Quantum Max Cut on a tree with 12 vertices

On 12 qubits, hᵢⱼ = (1 − SWAPᵢⱼ)/2 projects on a singlet. Bound the top eigenvalue λ of Σ hᵢⱼ over the 11 edges 1–2, 2–3, 2–5, 2–6, 2–10, 4–5, 6–7, 7–8, 7–9, 10–11, 11–12.

Bounds are rounded outwards (lower ones down, upper ones up). Percentages come from the printed bounds, and the share of λ that the matching achieves is rounded down.

Any state's score bounds λ from below. A maximum cut, {1,3,5,6,8,9,10,12} | {2,4,7,11}, takes every edge, and scores 11/2 as a product state. Singlets on the matching 2–10, 4–5, 7–9, 11–12 leave 1/4 on the other edges, and score 4 + 7/4 = 5.75.

From above, a star of d edges has Σh ≤ (d+1)/2, so the positive parts of 2⟨h⟩ − 1 form a fractional matching. Its dual, yᵢ + yⱼ ≥ 1 with y = 1 on {2,4,7,11} (0 elsewhere), gives λ ≤ (11 + 4)/2 = 7.5.

Squares of Hermitian operators are nonnegative, and expand by h² = h and {hᵢⱼ, hᵢₖ} = (hᵢⱼ + hᵢₖ − hⱼₖ)/2.
  (8 − 3(h₁,₂ + h₂,₃ + h₂,₆ + h₂,₁₀) − h₂,₅)² = 64 − 24(h₁,₂ + h₂,₃ + h₂,₆ + h₂,₁₀) − 9h₂,₅ − 4.5(h₁,₃ + h₁,₆ + h₁,₁₀ + h₃,₆ + h₃,₁₀ + h₆,₁₀) − 1.5(h₁,₅ + h₃,₅ + h₅,₆ + h₅,₁₀), weight 13
  (7 − 3h₂,₅ − 6h₄,₅)² = 49 − 24h₂,₅ − 39h₄,₅ − 9h₂,₄, weight 8
  (2 − (h₆,₇ + h₇,₈ + h₇,₉))² = 4 − 2(h₆,₇ + h₇,₈ + h₇,₉) − 0.5(h₆,₈ + h₆,₉ + h₈,₉), weight 156
  (3 − 2(h₁₀,₁₁ + h₁₁,₁₂))² = 9 − 6(h₁₀,₁₁ + h₁₁,₁₂) − 2h₁₀,₁₂, weight 52
The weighted sum is ≥ 0, with constant 13×64 + 8×49 + 156×4 + 52×9 = 2316. Dropping non-edges, each coefficient of −h should reach 312:
  1–2, 2–3: 13×24 = 312
  2–5: 13×9 + 8×24 = 309, short by 3
  2–6: 13×24 = 312
  2–10: 13×24 = 312
  4–5: 8×39 = 312
  6–7: 156×2 = 312
  7–8, 7–9: 156×2 = 312
  10–11: 52×6 = 312
  11–12: 52×6 = 312
Since h ≤ 1, λ ≤ (2316 + 3)/312 < 7.4327.

Diagonalization certifies 7.24256 ≤ λ ≤ 7.24257. Measured from the lower end, the stars are 3.6% off and these squares 2.6%. At level k of a hierarchy, a semidefinite program finds the best sum of squares of degree-k polynomials in Paulis or swaps:
  Pauli level 1 (47 moments): λ ≤ 11.0001, 52% off
  swap level 1 (823 moments, 0.2 s): λ ≤ 7.2671, 0.34% off
  Pauli level 2 (823 moments, 0.5 s): λ ≤ 7.2573, 0.20% off
  swap level 1 plus products of two edges (1361 moments, 1 s): λ ≤ 7.24325, 0.0095% off

Uncertified ⟨h⟩ at swap level 1 (in brackets, the top eigenstate), for one edge of each symmetry class: 0.63 (0.64) on 1–2, 0.46 (0.45) on 2–5, 0.58 (0.57) on 2–6, 0.56 (0.55) on 2–10, 0.94 (0.94) on 4–5, 0.62 (0.60) on 6–7, 0.68 (0.69) on 7–8, 0.66 (0.65) on 10–11, 0.81 (0.83) on 11–12.

Total spin 6 scores 0. For each lower total spin S, the top eigenvalue, and its bound from swap level 1 with ⟨hS²⟩ = S(S+1)⟨h⟩ imposed:
  S = 5, irrep [11,1], dimension 12 − 1 = 11: 3.080; bound 3.080
  S = 4, irrep [10,2], dimension 66 − 12 = 54: 5.021; bound 5.053
  S = 3, irrep [9,3], dimension 220 − 66 = 154: 6.440; bound 6.496
  S = 2, irrep [8,4], dimension 495 − 220 = 275: 7.243; bound 7.267
  S = 1, irrep [7,5], dimension 792 − 495 = 297: 7.092; bound 7.161
  S = 0, irrep [6,6], dimension 924 − 792 = 132: 6.885; bound 6.945
Only S = 2 has a bound reaching λ.

By the printed squares alone, the matching achieves 5.75/7.4327 ≥ 77.3% of λ.